Delsarte–Yudin and Cohn–Woo three-point bounds for 25 axes on ℝP³ with the Riesz repulsion 1/r⁶

N = 25 undirected axes in ℝ⁴ act as classical particles. Two at an angle θ have the distance r = sin θ. (As unit quaternions they are orientations of a rigid body, and θ is half the rotation angle.) The energy E sums 1/r⁶ over all 300 pairs, and E₀ is its minimum.

Bounds are rounded outwards (lower ones down, upper ones up). The percentages that pairs and triples leave or close come from the printed bounds, and shares of the slack are rounded so that they add up.

With t = cos²θ, a pair has f(t) = 1/(1 − t)³. The zonal polynomials of ℝP³ are P₁ = (4t − 1)/3, P₂ = (16t² − 12t + 1)/5, P₃ = (64t³ − 80t² + 24t − 1)/7, P₄ = (256t⁴ − 448t³ + 240t² − 40t + 1)/9, … By the addition theorem, each structure factor S_k = 1 + (2/25) Σ_pairs P_k(t) is a sum of squares. For h = Σ c_k P_k,
E = 312.5 c₀ − 12.5 h(1) + Σ_pairs (f − h) + 12.5 Σ_(k≥1) c_k S_k,
so E₀ ≥ 312.5 c₀ − 12.5 h(1) if h ≤ f and c₁, c₂, … ≥ 0.

Where should h touch f? The uniform moments are ⟨t^j⟩ = 1/4, 1/8, 5/64, 7/128, … If S₁ to S_m vanished, a particle's 24 partners would have Σ t^j = 25⟨t^j⟩ − 1 = 21/4, 17/8, 61/64, 47/128, … up to j = m. Rule m, the Gauss or Radau quadrature for these sums, puts w partners at each root t of a polynomial. As f's derivatives are nonnegative, its Hermite interpolant there is an h ≤ f. Each has c_k ≥ 0, and proves E₀ ≥ 12.5 Σ w f. The last column is the rule's own 1 + Σ w P_(m+1)(t), which no real configuration can make negative. All entries are calculated from the unrounded t and w.
m | polynomial | t (w) | f(t) | lower bound | S_(m+1)
1 | 32t − 7 | 7/32 (24) | 2.097 | 629 | −3.1
2 | t(42t − 17) | 0 (11.03), 0.405 (12.97) | 1.000, 4.742 | 906 | −0.85
3 | 48t² − 24t + 1 | 0.046 (13.84), 0.454 (10.16) | 1.151, 6.148 | 980.1 | 1.9
At m = 4, the rule has a root outside (0, 1). Rule 3 has S₅ = 2.3, S₆ = −1.1, S₇ = 1.9, S₈ = 1.1, S₉ = 1.4. Imposing S_k ≥ 0 up to k = 16 gives 987.0.

For an explicit h of degree 3, round the nodes to 0.05, 0.05, 0.45, 0.45 (doubled where h is tangent). Calculated unrounded and shown to 4 decimals, f's divided differences are
order 0: 1.1664, 1.1664, 6.0105, 6.0105
order 1: 3.6832, 12.1104, 32.7846
order 2: 21.068, 51.6856
order 3: 76.5439
h = 1.1664 + 3.6832(t − 0.05) + 21.068(t − 0.05)² + 76.5439(t − 0.05)²(t − 0.45)
= 0.9487 + 5.2122t − 21.0311t² + 76.5439t³
= 5.6029 + 24.3711 P₁ + 23.3277 P₂ + 8.372 P₃.
Here f − h = (t − 0.05)²(t − 0.45)² f⁽⁴⁾(ξ)/24 ≥ 0, h(1) = 61.674 and E₀ ≥ 979.

Could real particles follow rule 3? Call its shells A, B. The polynomials ℓ_a = Σ ℓ_ak P_k that are 1 on shell a and 0 on the others are 0.5 − 1.8371 P₁, 0.5 + 1.8371 P₁. Sums of their products would be uniform averages, so a pair in shell c, at t, would carry 25 Σ ℓ_ak ℓ_bk P_k(t)/n_k − ℓ_a(1)δ_bc − ℓ_b(1)δ_ac triangles with the other sides a and b, where n_k = 1, 9 counts harmonics. The table uses the unrounded t and ℓ.
ab on c | Gram determinant (best signs) | count
AA on A | 0.882 | 6.373
AB on A | 0.516 | 6.464
BB on A | 0.24 | 3.698
AA on B | 0.516 | 8.802
AB on B | 0.24 | 5.036
BB on B | 0.25 | 4.127
The counts aren't all integers.

For three distinct particles x, y, z let u = x·y, v = x·z, p = y·z − uv and q = (1 − u²)(1 − v²). The zonal polynomials of the azimuths about x become Q₀ = 1, Q₁ = p, Q₂ = (3p² − q)/2, Q₃ = (5p³ − 3pq)/2, Q₄ = (35p⁴ − 30p²q + 3q²)/8, Q₅ = (63p⁵ − 70p³q + 15pq²)/8, … Averaged over triples, for i, j of the parity of k, M_k[i, j] = 23⟨u^i v^j Q_k⟩ + ⟨u^(i+j) (1 − u²)^k⟩ is positive semidefinite, by the same addition theorem, and the Gram determinant requires q ≥ p². A semidefinite program adds this up to total degree D, and interval arithmetic verifies its bound.
D | moments | nearest shells t (w) with w > 0.06, uncertified | lower bound | seconds
12 | 33 | 0 (5.6), 0.09 (8.8), 0.46 (9.6) | no gain | 0.3
16 | 63 | 0 (5.2), 0.06 (5.7), 0.14 (3.6), 0.45 (7.4), 0.49 (2.1) | 991.2 | 0.6
20 | 107 | 0 (6), 0.07 (4.1), 0.14 (4.5), 0.33 (0.5), 0.47 (8.9) | 993.9 | 2.9
24 | 168 | …, 0.02 (3.4), 0.11 (5.7), 0.22 (1.2), 0.46 (4), 0.48 (5.1) | 994.4 | 34

The best of 1000 numerical descents has, numerically, 16 kinds of site, with t from 5×10⁻⁵ to 0.541. Its verified energy gives 994.4 ≤ E₀ ≤ 1009.4. Pairs alone leave 2.2% of the upper bound. Triples close 0% of that at D = 12, 18.8% at D = 16, 30.8% at D = 20 and 33.0% at D = 24, leaving 1.5%.

At D = 20 the gain over pairs (uncertified) falls to 63% without M₁, 70% without M₂, 67% without M₃, 90% without M₄ and 90% without M₅. It stays above 95% without any one of q ≥ p² and M₀. These tests don't cover the other constraints. At D = 24, S₁ to S₇ are 0, 0.00024, 0.013, 2.0, 1.5, 0.35, 0.38 in the relaxed optimum (where 0 means under 10⁻⁴) and 0.00030, 0.0019, 0.020, 2.1, 1.2, 0.43, 0.82 in the trial. On the trial, the certificate's slack comes from penalized triangles (30%), M₆ (19%), M₃ (18%), M₄ (10%), M₅ (9%), M₂ (7%) and smaller terms (7%). No pair's slack can exceed the gap, so interval bounds on it show that a ground state has every r ≥ 0.4.